Ising model on the oblique lattice: how to share the energy among clusters

The infinite oblique lattice consists of the integer points (x, y), with metric R² = 3x² + 2xy + 4y². Each site has a spin σ = ±1, and H = Σ J σᵢσⱼ − Σ h σᵢ, counting each pair once, with couplings labelled by symmetry class.

class | R² | example | pairs per site
1 | 3 | (0,0) to (1,0) | 1
2 | 4 | (0,0) to (0,1) | 1
3 | 5 | (1,0) to (0,1) | 1
4 | 9 | (0,0) to (1,1) | 1

Bound the ground-state energy per site, E₀, for (J₁, J₂, J₃, J₄, h) = (10, 7, 5, 2, 24), (10, 8, 10, 7, 54) and (−3, 2, −2, 2, 2).

With spatial averages M = ⟨σ⟩ and C = ⟨σᵢσⱼ⟩, the energy per site is E = J₁C₁ + J₂C₂ + J₃C₃ + J₄C₄ − hM. If a cluster's energy ε averages to E over its symmetry images, then E₀ ≥ min ε. Equal shares divide each coefficient by the number of such terms in the cluster. Optimized shares, from a linear program, move weight between terms that are congruent under the lattice's symmetries. Consistent marginals also allow differences of congruent products that are not in H, which average to zero too. Every bound is checked exactly on all states. The clusters need not be nested, and a site's letter also stands for its value.

sites | cluster | terms in M, C₁, C₂, C₃, C₄ | states up to symmetry
4 | a (0,0), b (1,0), c (0,1), d (1,1) | 4, 2, 2, 1, 1 | 10
5 | a (0,−1), b (−1,0), c (0,0), d (1,0), e (0,1) | 5, 2, 2, 2, 2 | 20
7 | a (1,0), b (2,0), c (0,1), d (1,1), e (2,1), f (0,2), g (1,2) | 7, 4, 4, 4, 2 | 72
8 | a (0,−1), b (−1,0), c (0,0), d (1,0), e (−1,1), f (0,1), g (1,1), k (0,2) | 8, 4, 5, 4, 4 | 136
11 | a (0,0), b (1,0), c (2,0), d (−1,1), e (0,1), f (1,1), g (2,1), k (3,1), l (0,2), m (1,2), o (2,2) | 11, 8, 6, 6, 6 | 1056

The 4-site cluster can be checked by hand. The table below lists its states up to symmetry, with their sums of the terms in M, C₁, C₂, C₃, C₄, and their energies.
For (10, 7, 5, 2, 24), equal shares for (M, C₁, C₂, C₃, C₄) are (−6, 5, 7/2, 5, 2), which gives ε₁ ≥ −15. Adding (5/6)(a + d) − (5/6)(b + c), which averages to 0, gives ε₁′ ≥ −40/3.
For (10, 8, 10, 7, 54), equal shares are (−27/2, 5, 4, 10, 7), which gives ε₂ ≥ −30. Adding (3/2)(a + d) − (3/2)(b + c), which averages to 0, gives ε₂′ ≥ −27.
For (−3, 2, −2, 2, 2), equal shares are (−1/2, −3/2, 1, −2, 2), which gives ε₃ ≥ −5.

abcd | sums of its terms | 2ε₁ | 3ε₁′ | 2ε₂ | ε₂′ | 2ε₃
++++ | 4, 2, 2, 1, 1 | 0 | 0 | −38 | −19 | −6
+++− | 2, 0, 0, 1, −1 | −18 | −32 | −48 | −27 | −10
++−+ | 2, 0, 0, −1, 1 | −30 | −40 | −60 | −27 | 6
++−− | 0, 2, −2, −1, −1 | −8 | −12 | −30 | −15 | −10
+−+− | 0, −2, 2, −1, −1 | −20 | −30 | −38 | −19 | 10
+−−+ | 0, −2, −2, 1, 1 | −20 | −20 | −2 | 5 | 2
+−−− | −2, 0, 0, 1, −1 | 30 | 50 | 60 | 33 | −6
−++− | 0, −2, −2, 1, 1 | −20 | −40 | −2 | −7 | 2
−+−− | −2, 0, 0, −1, 1 | 18 | 22 | 48 | 21 | 10
−−−− | −4, 2, 2, 1, 1 | 96 | 144 | 178 | 89 | 2

For (10, 7, 5, 2, 24), take σ = −1 only where x − y ≡ 0 mod 3 (3-site cell). Its moments (M, C₁, C₂, C₃, C₄) are (1/3, −1/3, −1/3, −1/3, 1), so E₀ ≤ −40/3. The table gives a lowest state of each cluster under equal shares, and its lower bounds. Gaps, in brackets, are relative to the ordering energy (a uniformly random configuration’s energy minus this one’s), 40/3. Consistent marginals gain nothing over optimized shares on these clusters.

sites | lowest state | equal | optimized
4 | ++−+ | −15 (13%) | −40/3
5 | ++−++ | −122/5 (83%) | −16 (20%)
7 | +++−+++ | −106/7 (14%) | −40/3
8 | ++−++−++ | −103/5 (55%) | −40/3
11 | +−++−+−++−+ | −182/11 (24%) | −40/3

So E₀ = −40/3. On 4 sites equal shares pick ++−+, which, averaged over the cluster's symmetries, gives ⟨b⟩ = 0 but ⟨a⟩ = 1, although these are congruent.

For (10, 8, 10, 7, 54), take σ = −1 only where 2x + y ≡ 0 mod 4 (4-site cell). Its moments are (1/2, 0, 0, 0, 0), so E₀ ≤ −27. Gaps, in brackets, are relative to the ordering energy, 27. Consistent marginals gain nothing over optimized shares on these clusters.

sites | lowest state | equal | optimized
4 | ++−+ | −30 (11%) | −27
5 | ++−++ | −167/5 (24%) | −89/3 (9.9%)
7 | +++−+++ | −221/7 (17%) | −27
8 | ++−++−++ | −177/5 (31%) | −27
11 | ++++−−−++++ | −1096/33 (23%) | −27

So E₀ = −27.

For (−3, 2, −2, 2, 2), take σ = −1 only where y ≡ 0 mod 2 (2-site cell). Its moments are (0, 1, −1, −1, −1), so E₀ ≤ −5. Gaps, in brackets, are relative to the ordering energy, 5. Consistent marginals gain nothing over optimized shares on these clusters. An entry “same” repeats the bound to its left.

sites | lowest state | equal | optimized
4 | +++− | −5 | same
5 | −+++− | −27/5 (8.0%) | −5
7 | ++++−−− | −81/14 (16%) | −5
8 | ++−−−−++ | −26/5 (4.0%) | −5
11 | +++−−−−−+++ | −57/11 (3.6%) | −5

So E₀ = −5. On 5 sites equal shares pick −+++−, which gives ⟨b⟩ = 1 but ⟨a⟩ = −1.

The linear programs for the two largest clusters took 0.07 s on 8 sites and 0.9 s on 11 sites.